N-representability conditions along a potential curve: starting from one C≡O bond of CoCO⁺

We compare three geometries.
A. CoCO⁺. It lies along z. Bond lengths in Å: C–O 1.15.
B. CoCO⁺, with its C–O bond stretched from 1.15 to 1.30 Å. It lies along z.
C. CoCO⁺, with its C–O bond stretched from 1.15 to 1.50 Å. It lies along z.

We keep 6 electrons in 6 localized RHF/def2-SVP orbitals, and freeze the other 34. Filled in the mean field: 1 = σ(C–O), 2 = πx(C–O), 3 = πy(C–O). Empty: 4 = πx*(C–O), 5 = πy*(C–O), 6 = σ*(C–O).

H = Σ h_pq E_pq + ½ Σ (pq|rs)(E_pq E_rs − δ_qr E_ps), where E_pq = a_p†a_q + b_p†b_q, and a and b annihilate up and down electrons. Our bounds are for this finite model, defined by these rounded integrals, with h_pq = h_qp, (pq|rs) = (qp|rs) = (rs|pq) and all others zero. Repulsion integrals under 6 were replaced by their mean field. All energies are in millihartree. H leaves out the nuclear repulsion and the frozen electrons' energy, which change with the geometry, so only the gaps can be compared between geometries. Each integral is given at A/B/C.
h11 = −5135/−4701/−4094, h22 = −3900/−3709/−3529, h33 = −3900/−3709/−3529, h44 = −3046/−2908/−2709, h55 = −3046/−2908/−2709, h66 = −3051/−3146/−3158, h16 = 461/478/512, h24 = 431/448/451, h35 = 431/448/451
(11|11) = 950/886/759, (11|22) = 684/638/577, (11|33) = 684/638/577, (11|44) = 578/542/496, (11|55) = 578/542/496, (11|66) = 778/748/683, (22|22) = 639/619/615, (22|33) = 585/567/562, (22|44) = 526/489/441, (22|55) = 492/458/414, (22|66) = 604/579/555, (33|33) = 639/619/615, (33|44) = 492/458/414, (33|55) = 526/489/441, (33|66) = 604/579/555, (44|44) = 560/542/527, (44|55) = 514/497/483, (44|66) = 566/543/506, (55|55) = 560/542/527, (55|66) = 566/543/506, (66|66) = 708/697/664
(12|12) = 93/72/49, (13|13) = 93/72/49, (14|14) = 26/23/21, (15|15) = 26/23/21, (16|16) = 163/180/193, (23|23) = 27/26/26, (24|24) = 145/140/129, (25|25) = 14/13/11, (26|26) = 37/33/28, (34|34) = 14/13/11, (35|35) = 145/140/129, (36|36) = 37/33/28, (45|45) = 23/22/22, (46|46) = 44/39/33, (56|56) = 44/39/33
(11|16) = −106/−92/−61, (11|24) = −73/−66/−50, (11|35) = −73/−66/−50, (22|16) = −96/−104/−120, (22|24) = −111/−120/−133, (22|35) = −95/−103/−113, (33|16) = −96/−104/−120, (33|24) = −95/−103/−113, (33|35) = −111/−120/−133, (44|16) = 6/23/48, (44|24) = 17/28/43, (44|35) = 10/19/33, (55|16) = 6/23/48, (55|24) = 10/19/33, (55|35) = 17/28/43, (66|16) = −58/−50/−51, (66|24) = −35/−36/−45, (66|35) = −35/−36/−45
(12|14) = −9/0/0, (12|26) = −15/−15/−15, (12|46) = 54/44/32, (13|15) = −9/0/0, (13|36) = −15/−15/−15, (13|56) = 54/44/32, (14|26) = 29/26/20, (14|46) = 6/10/14, (15|36) = 29/26/20, (15|56) = 6/10/14, (16|24) = 117/122/124, (16|35) = 117/122/124, (23|25) = −8/−9/−10, (23|34) = −8/−9/−10, (23|45) = 17/16/13, (24|35) = 117/115/107, (25|34) = 14/13/11

We want one set of conditions that bounds the energy E of the lowest singlet well at all three geometries. Which are needed where? The variational 2-RDM (two-electron reduced density matrix) lower bound, or bootstrap, is a semidefinite program. Its unknowns are the one- and two-body moments (expectation values), and it minimizes ⟨H⟩ under conditions that the true state meets. The moments that it finds, the minimizer, need not be those of any state. They can be taken real, and averaged over spin rotations and the changes of orbitals' signs that leave H unchanged. We start with the sum rules ⟨N⟩ = 6, ⟨E_pq N⟩ = 6⟨E_pq⟩ and ⟨S²⟩ = 0, and with ⟨O†O⟩ ≥ 0 for every O that removes two electrons (the P condition), adds two (Q) or moves one (G). At each step we try further conditions, going on to larger ones, up to a limit, if none gains much. We shortlist them by their results, and from that list keep the cheapest that lowers the largest gap at least three quarters as much as the best.

For orbital 1, say, α1 = a1†a1, β1 = b1†b1, α1′ = 1 − α1, n1 = E11, m1 = 2 − n1, S1 is its spin, and z1 and d1 project on zero and double occupation. Numbers are computed in floating point unless they are called proved. Proved bounds are rounded outwards. Unproved energies and gains can be off by 1 in their last digit, as we round them so that they add up. Working uses the printed numbers, an expectation value given without working uses the unrounded moments, and a 0 may be a small number rounded.

The upper bounds come from trial states. Their main configurations are given as the number of electrons in each orbital, with their weights rounded down.
At A, the lowest singlet eigenvector is at −16358.559, with 222000 93.6%, 211110 1.9%, 202200 1.3%, 220020 1.3%, 112101 0.43%, 121011 0.43%.
At B, the lowest singlet eigenvector is at −15207.059, with 222000 90.7%, 211110 2.6%, 202200 1.7%, 220020 1.7%, 112101 0.69%, 121011 0.69%.
At C, the lowest singlet eigenvector is at −13853.505, with 222000 84.7%, 211110 3.4%, 202200 2.2%, 220020 2.2%, 212100 1.4%, 221010 1.4%.

Step 1. P, Q and G leave gaps of 4.096, 6.217 and 9.458.

We look at A. We show a few of the moments, rounded, in units of 10⁻⁴. We mostly pick ones that differ a lot from the trial state's, or that a test below depends on.
moment | meaning | trial state | minimizer
m2 | holes in πx(C–O) | 565 | 635
n4 | electrons in πx*(C–O) | 561 | 632
n5 | electrons in πy*(C–O) | 561 | 632
z1 | σ(C–O) empty | 19 | 23
m1n6 | holes in σ(C–O) times electrons in σ*(C–O) | 165 | 195
E42 | an electron from πx(C–O) to πx*(C–O) | 351 | 360
E42E53 | electrons from πx(C–O) to πx*(C–O) and from πy(C–O) to πy*(C–O) | −2674 | −2876
Against the trial state, the minimizer changes the terms of H that move no electrons by +8.67. Among the others, it saves most on moving two electrons from πx(C–O) and πy(C–O) to πx*(C–O) and πy*(C–O) (−4.90), then an electron from πx(C–O) to πx*(C–O) (−1.65), then an electron from πy(C–O) to πy*(C–O) (−1.65).

To find the numbered tests, we scan thousands of simple inequalities at the minimizer, and pick a few that it breaks, favouring short ones with a large estimated gain.

(1) X = n6 − m1, the electrons in σ(C–O) and σ*(C–O) less 2, takes integer values, so X² ≥ X.
⟨X⟩ = ⟨n6 − m1⟩ = 146 − 140 = 6
⟨X²⟩ = ⟨m1 + n6 + 2 z1 + 2 d6 − 2 m1n6⟩ = 140 + 146 + 2(23) + 2(29) − 2(195) = 0
⟨½X(X − 1)⟩ = ½(0) − ½(6) = −3, which is impossible. The trial state gives 7.8. Mixing in 3/10.8 ≈ 28% of the trial state would repair it, so alone it can close at most that much of the gap.

We look at B.
moment | meaning | trial state | minimizer
n4 | electrons in πx*(C–O) | 791 | 920
n5 | electrons in πy*(C–O) | 791 | 920
m1n6 | holes in σ(C–O) times electrons in σ*(C–O) | 301 | 358
m2n4 | holes in πx(C–O) times electrons in πx*(C–O) | 1173 | 1399
E42E53 | electrons from πx(C–O) to πx*(C–O) and from πy(C–O) to πy*(C–O) | −2999 | −3276
Against the trial state, the minimizer changes the terms of H that move no electrons by +13.30. Among the others, it saves most on moving two electrons from πx(C–O) and πy(C–O) to πx*(C–O) and πy*(C–O) (−6.85), then an electron from πx(C–O) to πx*(C–O) (−3.30), then an electron from πy(C–O) to πy*(C–O) (−3.30).

Erdahl's T1 condition is ⟨O†O + OO†⟩ ≥ 0 for any sum O of products of three annihilators. The three-body terms cancel.
(2) This tests the amplitude for moving two electrons from πx(C–O) and πx*(C–O) to σ(C–O) and σ*(C–O) with the T1 operators u = a1b1a6, v = b1a2a4 and w = b1a3a5, writing (u,v) for ⟨u†v + vu†⟩.
(u,u) = ⟨α1β1α6 + α1′β1′α6′⟩ = ⟨α6 + α1′β1′ − α1′α6 − β1′α6⟩ = 128 + 49 − 117 − 63 = −3, which is already impossible
(v,v) = ⟨β1α2α4 + β1′α2′α4′⟩ = ⟨α4 + β1′α2′ − β1′α4 − α2′α4⟩ = 460 + 44 − 37 − 439 = 28
(w,w) = ⟨β1α3α5 + β1′α3′α5′⟩ = ⟨α5 + β1′α3′ − β1′α5 − α3′α5⟩ = 460 + 44 − 37 − 439 = 28
(u,v) = ⟨−a1†a6†a4a2⟩ = 8
(u,w) = ⟨−a1†a6†a5a3⟩ = 8
(v,w) = ⟨a3†a5†a4a2⟩ = −5
For O = 3u − v − w, (O,O) = 9(−3) + 28 + 28 − 6(8) − 6(8) + 2(−5) = −77, which is impossible. The trial state gives 23.5.

We look at C.
moment | meaning | trial state | minimizer
n4 | electrons in πx*(C–O) | 1193 | 1414
n5 | electrons in πy*(C–O) | 1193 | 1414
z1 | σ(C–O) empty | 87 | 111
m1n6 | holes in σ(C–O) times electrons in σ*(C–O) | 653 | 780
E42 | an electron from πx(C–O) to πx*(C–O) | 817 | 844
Against the trial state, the minimizer changes the terms of H that move no electrons by +20.54. Among the others, it saves most on moving an electron from πx(C–O) to πx*(C–O) (−5.87), then an electron from πy(C–O) to πy*(C–O) (−5.87), then a pair from σ(C–O) to σ*(C–O) (−5.39).

(3) X = α1′ + β1′ − α6 takes integer values, so X(X − 1) ≥ 0.
⟨½X(X − 1)⟩ = ⟨α6 + α1′β1′ − α1′α6 − β1′α6⟩ = 275 + 111 − 260 − 130 = −4, which is impossible. The trial state gives 10.7. So alone it can close at most 4/14.7 ≈ 27% of the gap.

(4) This tests the amplitude for moving a pair from σ(C–O) to πx(C–O) with the T1 operators u = a1b1a6, v = a2b2a6 and w = b2a4a6.
(u,u) = ⟨α1β1α6 + α1′β1′α6′⟩ = ⟨α6 + α1′β1′ − α1′α6 − β1′α6⟩ = 275 + 111 − 260 − 130 = −4, which is already impossible
(v,v) = ⟨α2β2α6 + α2′β2′α6′⟩ = ⟨α6 + α2′β2′ − α2′α6 − β2′α6⟩ = 275 + 369 − 48 − 82 = 514
(w,w) = ⟨β2α4α6 + β2′α4′α6′⟩ = ⟨β2′ − β2′α4 − β2′α6 + α4α6⟩ = 709 − 393 − 82 + 41 = 275
(u,v) = ⟨a2†b2†b1a1⟩ = 43
(u,w) = ⟨−a4†b2†b1a1⟩ = 6
(v,w) = ⟨a4†a2β2′ − a4†a2α6⟩ = −257 − (−10) = −247
For O = 8u − v − w, (O,O) = 64(−4) + 514 + 275 − 16(43) − 16(6) + 2(−247) = −745, which is impossible. The trial state gives 584. So alone it can close at most 745/1329 ≈ 56% of the gap.

T2 is like T1, but for products of a creator followed by two annihilators. T2′ extends T2 by letting each of its two squares add its own single annihilators, on any of the same orbitals, to O. Braces limit O to some orbitals. Three sets in braces give the orbitals for each of O's three factors. Doublet or quartet limits O to that spin. We can ask that a few orbitals have a positive reduced density matrix, with only the electron numbers and spins that the other orbitals can complete. Its higher moments are new unknowns, shared with any other condition on those orbitals.
A condition's cost is its number of Lagrange multipliers: one for an equation or inequality, and r(r + 1)/2 for each spin block with r rows, which makes 2034 for P, Q and G. Its gain is the rise in the bound when we add it and solve again.
To search for good orbitals for a type of condition, we estimate the gains of many choices at one geometry, solve with up to three of the most promising, and list the best at that geometry. Other candidates may just take the orbitals of a numbered test. In all we solve with 40 conditions, and list 16. From a long list like this one we also drop some at random, but never the best of all at that geometry.
condition | cost | gain at A | gain at B | gain at C | largest gap
(1) alone | 1 | 0.024 | 0.040 | 0.024 | 9.434
(4) alone | 1 | 0.041 | 0.083 | 0.138 | 9.320
(3) alone | 1 | 0.026 | 0.042 | 0.064 | 9.394
(2) with any coefficients | 6 | 0.175 | 0.259 | 0.331 | 9.127
density matrix of {1,6} | 15 | 0.026 | 0.045 | 0.064 | 9.394
T1 on {6}{1,2}{1,2,4} | 42 | 0.065 | 0.112 | 0.173 | 9.285
density matrix of {1,5,6} | 105 | 0.122 | 0.183 | 0.217 | 9.241
T1 on {1}{1,2,3}{4,5,6} | 141 | 0.255 | 0.370 | 0.508 | 8.950
quartet T2 on {2,4,5,6}†{1,4,6}{2,4,6} | 300 | 0.059 | 0.127 | 0.193 | 9.265
T2 on {2,4}†{1,6}{1,3,5,6} | 355 | 0.139 | 0.209 | 0.350 | 9.108
T2′ on {1,3,6} | 606 | 0.079 | 0.124 | 0.157 | 9.301
quartet T2 on {3,4,5,6}†{1,3,5,6}{2,3,5,6} | 820 | 0.163 | 0.230 | 0.397 | 9.061
density matrix of {1,3,5,6} | 860 | 0.719 | 0.994 | 1.285 | 8.173
T1 on {1,2,3,4,6} | 875 | 0.510 | 0.822 | 1.191 | 8.267
density matrices of {1,2,4,6} and {1,3,5,6} | 1720 | 1.579 | 2.202 | 2.866 | 6.592
all of T1 | 2695 | 1.255 | 1.798 | 2.262 | 7.196
We keep the density matrices of {1,2,4,6} and {1,3,5,6}, and the gaps become 2.517, 4.015 and 6.592.

Step 2. The largest gap is at C. The unit is now 10⁻⁵.
moment | meaning | trial state | minimizer
m2 | holes in πx(C–O) | 11997 | 13432
m3 | holes in πy(C–O) | 11997 | 13432
m2n4 | holes in πx(C–O) times electrons in πx*(C–O) | 17195 | 19929
m3n5 | holes in πy(C–O) times electrons in πy*(C–O) | 17195 | 19929
E42² | a pair from πx(C–O) to πx*(C–O) | −28181 | −32137

(5) This tests the amplitude for moving two electrons from πx(C–O) and πx*(C–O) to πy(C–O) and πy*(C–O) with the T1 operators u = a2b2a4, v = a1b2a6 and w = b2a3a5.
(u,u) = ⟨α2β2α4 + α2′β2′α4′⟩ = ⟨α4 + α2′β2′ − α2′α4 − β2′α4⟩ = 6678 + 3361 − 6423 − 3541 = 75
(v,v) = ⟨α1β2α6 + α1′β2′α6′⟩ = ⟨α6 + α1′β2′ − α1′α6 − β2′α6⟩ = 2775 + 750 − 2484 − 697 = 344
(w,w) = ⟨β2α3α5 + β2′α3′α5′⟩ = ⟨α5 + β2′α3′ − β2′α5 − α3′α5⟩ = 6678 + 1698 − 1571 − 6423 = 382
(u,v) = ⟨a1†a6†a4a2⟩ = −99
(u,w) = ⟨−a3†a5†a4a2⟩ = 182
(v,w) = ⟨−a1†a6†a5a3⟩ = 99
For O = 2u + v − w, (O,O) = 4(75) + 344 + 382 + 4(−99) − 4(182) − 2(99) = −296, which is impossible. The trial state gives 84. So alone it can close at most 296/380 ≈ 78% of the gap.

We solve with 17 conditions, and list 11.
condition | cost | gain at A | gain at B | gain at C | largest gap
(5) alone | 1 | 0.068 | 0.095 | 0.084 | 6.508
T1 on {1,2}{2,3}{4,5,6} | 276 | 0.106 | 0.126 | 0.124 | 6.468
T2′ on {1,2,3} | 606 | 0.000 | 0.000 | 0.000 | 6.592
density matrix of {2,3,4,6} | 860 | 0.271 | 0.407 | 0.532 | 6.060
density matrix of {2,3,5,6} | 860 | 0.271 | 0.407 | 0.532 | 6.060
T1 on {2,3,4,5,6} | 875 | 0.105 | 0.151 | 0.165 | 6.427
T2′ on {2,3,4,5}†{2,3}{2,3,5} | 898 | 0.063 | 0.082 | 0.072 | 6.520
T2 on {2,3,4,5} | 2380 | 0.084 | 0.115 | 0.116 | 6.476
all of T1 | 2695 | 0.153 | 0.201 | 0.217 | 6.375
T2′ on {2,3,4,5,6}†{2,3,5}{1,2,3,4,5} | 7938 | 1.366 | 2.121 | 3.314 | 3.278
T2′ on {2,3,4,5,6} | 10455 | 0.188 | 0.275 | 0.275 | 6.317
We keep T2′ on {2,3,4,5,6}†{2,3,5}{1,2,3,4,5}, and the gaps become 1.151, 1.894 and 3.278.

Step 3. The largest gap is at C. The unit is now 10⁻⁴.
moment | meaning | trial state | minimizer
m3 | holes in πy(C–O) | 1200 | 1297
n5 | electrons in πy*(C–O) | 1193 | 1290
S3·S4 | spin correlation of πy(C–O) and πx*(C–O) | 68 | 41
E61 | an electron from σ(C–O) to σ*(C–O) | −1017 | −1075
E61E53 | electrons from σ(C–O) to σ*(C–O) and from πy(C–O) to πy*(C–O) | −2074 | −2206

We solve with 8 conditions, and list 5.
condition | cost | gain at A | gain at B | gain at C | largest gap
density matrix of {1,2,3,4} | 860 | 0.010 | 0.009 | 0.013 | 3.265
T2′ on {1,2,3,4} | 2928 | 0.000 | 0.000 | 0.000 | 3.278
quartet T2 | 4095 | 0.027 | 0.013 | 0.006 | 3.272
T2′ on {2,3,4,5,6} | 10455 | 0.010 | 0.007 | 0.004 | 3.274
T2′ on {2,3,4,5,6}†{1,2,3,4,5}{1,2,3,4,5} | 10728 | 0.244 | 0.369 | 0.599 | 2.679
We keep T2′ on {2,3,4,5,6}†{1,2,3,4,5}{1,2,3,4,5}, and the gaps become 0.907, 1.525 and 2.679.

Step 4. The largest gap is at C.
moment | meaning | trial state | minimizer
m2 | holes in πx(C–O) | 1200 | 1263
S2·S5 | spin correlation of πx(C–O) and πy*(C–O) | 68 | 45
S3·S4 | spin correlation of πy(C–O) and πx*(C–O) | 68 | 45
E61 | an electron from σ(C–O) to σ*(C–O) | −1017 | −1077
E61E42 | electrons from σ(C–O) to σ*(C–O) and from πx(C–O) to πx*(C–O) | −2074 | −2154

We solve with 7 conditions, and list 6.
condition | cost | gain at A | gain at B | gain at C | largest gap
density matrix of {1,2,3,4} | 860 | 0.000 | 0.000 | 0.005 | 2.674
all of T1 | 2695 | 0.027 | 0.035 | 0.033 | 2.646
quartet T2 | 4095 | 0.016 | 0.015 | 0.004 | 2.675
T2′ on {1,2,3,4,5,6}†{1,6}{1,2,3,4,5,6} | 10263 | 0.025 | 0.162 | 0.565 | 2.114
T2 on {2,3,4,5,6}†{4,5,6}{1,2,3,5,6} | 10345 | 0.004 | 0.002 | 0.000 | 2.679
T2′ on {2,3,4,5,6} | 10455 | 0.009 | 0.013 | 0.004 | 2.675
We keep T2′ on {1,2,3,4,5,6}†{1,6}{1,2,3,4,5,6}, and the gaps become 0.882, 1.363 and 2.114.

In one more step we find no promising test that differs much from the earlier ones. We solve with 7 conditions, but the one that we would keep lowers the largest gap by under 1%. We stop without it.

The non-parallelity error, the largest gap less the smallest, has gone from 5.362 to 1.232. For comparison, P, Q and G would leave 2.841, 4.419 and 7.196 with all of T1 at a cost of 2695, or 0.548, 0.824 and 1.326 with all of T2′ at a cost of 30201.

For the conditions that we kept, the Lagrange multipliers write H as a constant plus terms with nonnegative expectation values (a sum-of-squares certificate, too long to print). Rounding them and the trial states, checking in exact arithmetic and rounding the result outwards proves −16359.442 ≤ E(A) ≤ −16358.559, −15208.423 ≤ E(B) ≤ −15207.059 and −13855.619 ≤ E(C) ≤ −13853.504.
Evaluating the certificate in the trial state shows where the remaining gap at C is, rounded so as to add up: 0.019 in P, 0.041 in Q, 0.399 in G, 0.209 in the density matrices of {1,2,4,6} and {1,3,5,6}, 0.967 in T2′ on {2,3,4,5,6}†{1,2,3,4,5}{1,2,3,4,5} and 0.479 in T2′ on {1,2,3,4,5,6}†{1,6}{1,2,3,4,5,6}. The other condition has under 0.001.